The ground-state spin of spins 3/2 on a pair of butterflies sharing a body site

All 7 sites have spin s = 3/2. H = Σ J Sᵢ·Sⱼ over 10 bonds:
J = 1 on 1–2, 1–4, 1–5, 2–3, 2–4, 2–5, 2–6, 2–7, 3–6, 3–7
Without diagonalizing, which total spin from 1/2 to 21/2 has the least energy E(S)? M is the total Sᶻ.

Bounds are rounded outwards (lower ones down, upper ones up). Differences and the percentage come from the printed bounds.

Lieb–Mattis fails on the loop 1–2–4–1, with its 3 antiferromagnetic bonds. A best collinear state turns 4, 5, 6, 7 down and frustrates 1–2, 2–3, for an energy −22.5 + 2×4.5 = −13.5 and |M| = 3/2.

S(A) sums the spins on the sites A, and a ⊗ b → c gives the sizes of two spins and of their sum. In a coupled state Sᵢ acts as gᵢS(A) (projection theorem), with g = 1 at first. Joining A to B adds the energy K times the product S(A)·S(B), where K = Σ J gᵢgⱼ over the bonds between them:
  Align S(4,5) to 3: g = 1/2.
  Align S(6,7) to 3: g = 1/2.
  S₃ with S(6,7), 3/2 ⊗ 3 → 3/2: product (3.75 − 3.75 − 12)/2 = −6, K = 2×1×(1/2) = 1, energy −6; g scales by (3.75 − 6)/3.75 = −3/5 and 8/5.
  S₁ with S(4,5), 3/2 ⊗ 3 → 3/2: product (3.75 − 3.75 − 12)/2 = −6, K = 2×1×(1/2) = 1, energy −6; g scales by (3.75 − 6)/3.75 = −3/5 and 8/5.
  S(1,4,5) with S(3,6,7), 3/2 ⊗ 3/2 → 3: product (12 − 3.75 − 3.75)/2 = 2.25, K = 0, energy 0; g scales by 1/2 and 1/2.
  S(1,3…7) with S₂, 3 ⊗ 3/2 → 3/2: product (3.75 − 12 − 3.75)/2 = −6, K = 2×1×(−3/10) + 4×1×(2/5) = 1, energy −6.
So min E ≤ −3×6 = −18, with S = 3/2. DMRG finds nothing lower, which leaves E(3/2) ≤ −18. Any sector with a lower bound above that is out.

Split H − (105/32)M into solvable pieces, whose minima add up to a lower bound. M′ is a piece's own M:
  (9/16) S₁·S(4,5) − (63/32)M′ is least at 3/2 ⊗ 3 → 5/2: (9/16)×(−7/2) − (63/32)×(5/2) = −441/64; likewise S₃·S(6,7)
  (5/16) S₂·S(4,5,6,7) − (21/32)M′ is least at 3/2 ⊗ 6 → 9/2: (5/16)×(−21/2) − (21/32)×(9/2) = −399/64
  (1/8) S₂·S(1,4,5,6,7) is least at 3/2 ⊗ 15/2 → 6: (1/8)×(−51/4) = −51/32; likewise S₂·S(3…7)
  (7/32) S(1,2,4)² − (21/32)M′ is least at spin 1/2: (7/32)×(3/4) − (21/32)×(1/2) = −21/128; likewise S(1,2,5)², S(2,3,6)² and S(2,3,7)²
Bonds in several pieces get their full J: 2×7/16 + 1/8 = 1 on 1–2; 9/16 + 7/16 = 1 on 1–4; 7/16 + 5/16 + 2×1/8 = 1 on 2–4 (and bonds equivalent by symmetry). The pieces' fields total 63/32 + 2×21/32 = 105/32 on 1, 3…7; 5×21/32 = 105/32 on 2. Subtract the squares' s(s+1) terms, 315/32. The sum is −2×441/64 − 399/64 − 2×51/32 − 4×21/128 − 315/32 = −2157/64, so at M = S, E(S) ≥ −2157/64 + (105/32)S. That reaches −18 at S ≈ 4.79, and excludes S ≥ 11/2.

A moment bound minimizes ⟨H⟩ requiring only ⟨O†O⟩ ≥ 0 for spin polynomials O of a given degree (at degree 3, scalars and vectors on connected sites), and that S² acts as S(S+1) in the moments used. Optimality adds two facts about a sector's lowest state: ⟨[H, Sᵢ·Sⱼ×Sₖ]⟩ = 0, and ⟨[O, [H, O]]⟩ ≥ 0 for O = Σ c Sᵢ·Sⱼ. Certified bounds on E(S) (costs are for S = 3/2), with a dash where one wasn't run:
S | multiplets | degree 1 (7 moments, <0.1 s) ≥ | degree 2 (61, <0.1 s) ≥ | + optimality (61, <0.1 s) ≥ | + degree 3 (219, 0.4 s) ≥ | trial ≤
1/2 | 210 | −20.428 | −16.501 | −16.501 | −16.501 | −16.499
3/2 | 364 | −22.501 | −18.001 | −18.001 | −18.001 | −18.000
5/2 | 426 | −22.240 | −17.277 | −17.277 | −17.213 | −16.999
7/2 | 400 | −21.468 | −16.030 | – | – | –
9/2 | 315 | −20.192 | −14.281 | – | – | –
The spins not listed are already excluded.

Degree 1 removes none; degree 2 removes S = 1/2, 5/2, 7/2 and 9/2. E(3/2) is enclosed to 0.001 (0.0056% of 18). So the ground state has S = 3/2, as the collinear state suggests. The lowest level of another spin lies between −17.213 + 18 = 0.787 and −16.999 + 18.001 = 1.002 higher.

Uncertified mean ⟨Sᶻᵢ⟩ at M = S = 3/2 in the last relaxation (trial state in brackets): −0.72 (−0.72) on {1,3}, −0.90 (−0.90) on {2}, 0.96 (0.96) on {4,5,6,7}.